Is there a gap in a qubit chain with the moves 0010 ↔ 1000, 0101 ↔ 0110 and 1101 ↔ 1110?

Each site of an infinite chain has the states |0⟩, |1⟩, and H = Σhᵢ, where hᵢ acts on 4 consecutive sites as P₁ + P₂ + P₃ + P₄, with orthogonal projectors on
P₁: 3|0010⟩ − |1000⟩
P₂: |0101⟩ − 2|0110⟩
P₃: |1101⟩ + 2|1110⟩
P₄: |1111⟩
Bound Δ, the infimum of the positive spectrum over all finite defects and domain walls between zero-energy states.

All bounds are rounded outwards (lower ones down, upper ones up). The percentage width comes from the printed bounds, as does the percentage after “at least”, which is rounded down.

The moves conserve the count N(1). Up to period 3, the repeating pattern on which no term acts is 0.

Upper bounds. H maps a finite defect in such patterns only to other shapes and positions of it, and any positive level among these is at least Δ (z is the Bloch phase per step, tried at ±1). A search of hundreds of defects for low levels gave this example:
- …000 1 000… only hops, in steps of 2. On it 10H = 10 − 3z − 3z⁻¹. At z = 1 this is 2/5.

On 5 sites, h₁+h₂ splits the strings on which it acts into connected classes:
00010 01000 (and 5 more with this spectrum): [[9,−3], [−3,1]]/10, eigenvalues 0, 1
00101 00110 10001: [[11,−4,−3], [−4,8,0], [−3,0,1]]/10, characteristic polynomial x(50x² − 100x + 41), eigenvalues 0, (10 − 3√2)/10, (10 + 3√2)/10
01011 01101 01110: [[1,−2,0], [−2,5,2], [0,2,4]]/5, eigenvalues 0, 3/5, 7/5
01111: 1
11011 11101 11110: [[1,2,0], [2,5,2], [0,2,9]]/5, characteristic polynomial (x − 1)(25x² − 50x + 1), eigenvalues (5 − 2√6)/5, 1, (5 + 2√6)/5
11111: 2

On 7 sites, h₁+h₂+h₃+h₄ has these lowest classes:
0010010 0010100 0011000 1000010 1000100 1001000 1010000 1100000: [[18,0,−3,−3,0,0,0,0], [0,11,−4,0,−3,0,0,0], [−3,−4,9,0,0,0,0,0], [−3,0,0,10,0,−3,0,0], [0,−3,0,0,10,0,−3,0], [0,0,0,−3,0,10,0,−3], [0,0,0,0,−3,0,1,0], [0,0,0,0,0,−3,0,1]]/10, eigenvalues 0, 0.000604, 0.489, 0.716, 1, …
0010111 0011011 0011101 0011110 1000111: [[11,−4,0,0,−3], [−4,10,4,0,0], [0,4,10,4,0], [0,0,4,18,0], [−3,0,0,0,1]]/10, characteristic polynomial (x − 1)(1250x⁴ − 5000x³ + 5875x² − 1750x + 1), eigenvalues 0.000573, 0.451, 1, 1.55, …
0101010 0101100 0110010 0110100 0111000: [[4,−4,−4,0,0], [−4,10,0,−4,0], [−4,0,17,0,−3], [0,−4,0,10,4], [0,0,−3,4,9]]/10, characteristic polynomial 3125x⁵ − 15625x⁴ + 27625x³ − 20375x² + 5540x − 338, eigenvalues 0.0843, 0.416, 1.06, 1.49, …
the 9 strings connected to 0101011: eigenvalues 0.0118, 0.443, 0.573, 0.779, …
1010111 1011011 1011101 1011110: [[1,−2,0,0], [−2,5,2,0], [0,2,5,2], [0,0,2,9]]/5, characteristic polynomial 125x⁴ − 500x³ + 610x² − 220x + 1, eigenvalues 0.00460, 0.641, 1.36, 2.00
the 9 strings connected to 1101011: eigenvalues 0.0141, 0.602, 0.700, 1.04, …

Lower bounds. Let εₘ be the least nonzero level of m consecutive terms with open ends. Terms more than 3 apart commute, so their products are ≥ 0, and ‖h‖ ≤ 1. Squaring the block and adding its translates, as Knabe did, then gives Δ ≥ (mεₘ − 3²)/(m − 3), which no length below makes positive. More flexibly, a semidefinite program makes Σᵢⱼhᵢhⱼ/(m − |i − j|) − γΣhᵢ/m + Y⊗1 − 1⊗Y ≥ 0 on the block, where Y acts on the excited states of m − 1 terms, within each class of strings that they connect. Over all translates Y cancels and only distant products are missing, so H² ≥ γH and Δ ≥ γ.
m | largest matrix | εₘ ≥ | in the class of | unknowns in Y | γ | seconds
4 | 9 | 0.000572 | 0010111 | 83 | fails (≈ −0.95) | 0.05
5 | 14 | 0.000100 | 00101010 | 319 | fails (≈ −0.90) | 0.1
6 | 29 | 0.00006 | 000010111 | 1166 | 0.298 | 0.9
7 | 48 | 0.000002 | 0000101011 | 4199 | 0.399999 | 9
8 | 103 | 0.000002 | 00000101011 | – | not run | 0.1
9 | 172 | 0.00000002 | 000000101011 | – | not run | 0.2

What mattered at m = 6. Each version of that inequality is limited by a worst block state (uncertified), whose products at distance 0, 1, … add up to about the best γ, in units of its energy. With Y = 0 it has 47, 3, ≈0, 50, ≈0, ≈0% of its energy on successive terms, whereas Y forces equal shares.
version | % of its energy in the leading parts of h | products by distance | γ
Y = 0 | P₁: 98, P₂: 2 | 1.000, −0.007, −0.100, −1.842, 0.0003, ≈0 | none
no products beyond distance 3 | P₂: 48, P₁: 42, P₃: 10, the rest: <1 | 1.0000, −0.1269, −0.2944, −0.4840 | 0.0948
full | P₂: 68, P₁: 25, P₃: 7, the rest: <1 | 1.000, 0.057, −0.353, −0.455, 0.027, 0.023 | 0.298

So 0.399999 ≤ Δ ≤ 2/5, a width of under 0.001% of the upper bound. The level ε₉ ≤ 0.00000003, with ≈0, ≈0, <1, ≈0, 5, 51, ≈0, 1, 43% of its energy on successive terms, lies at least 99% below Δ: the ends put it inside the bulk gap.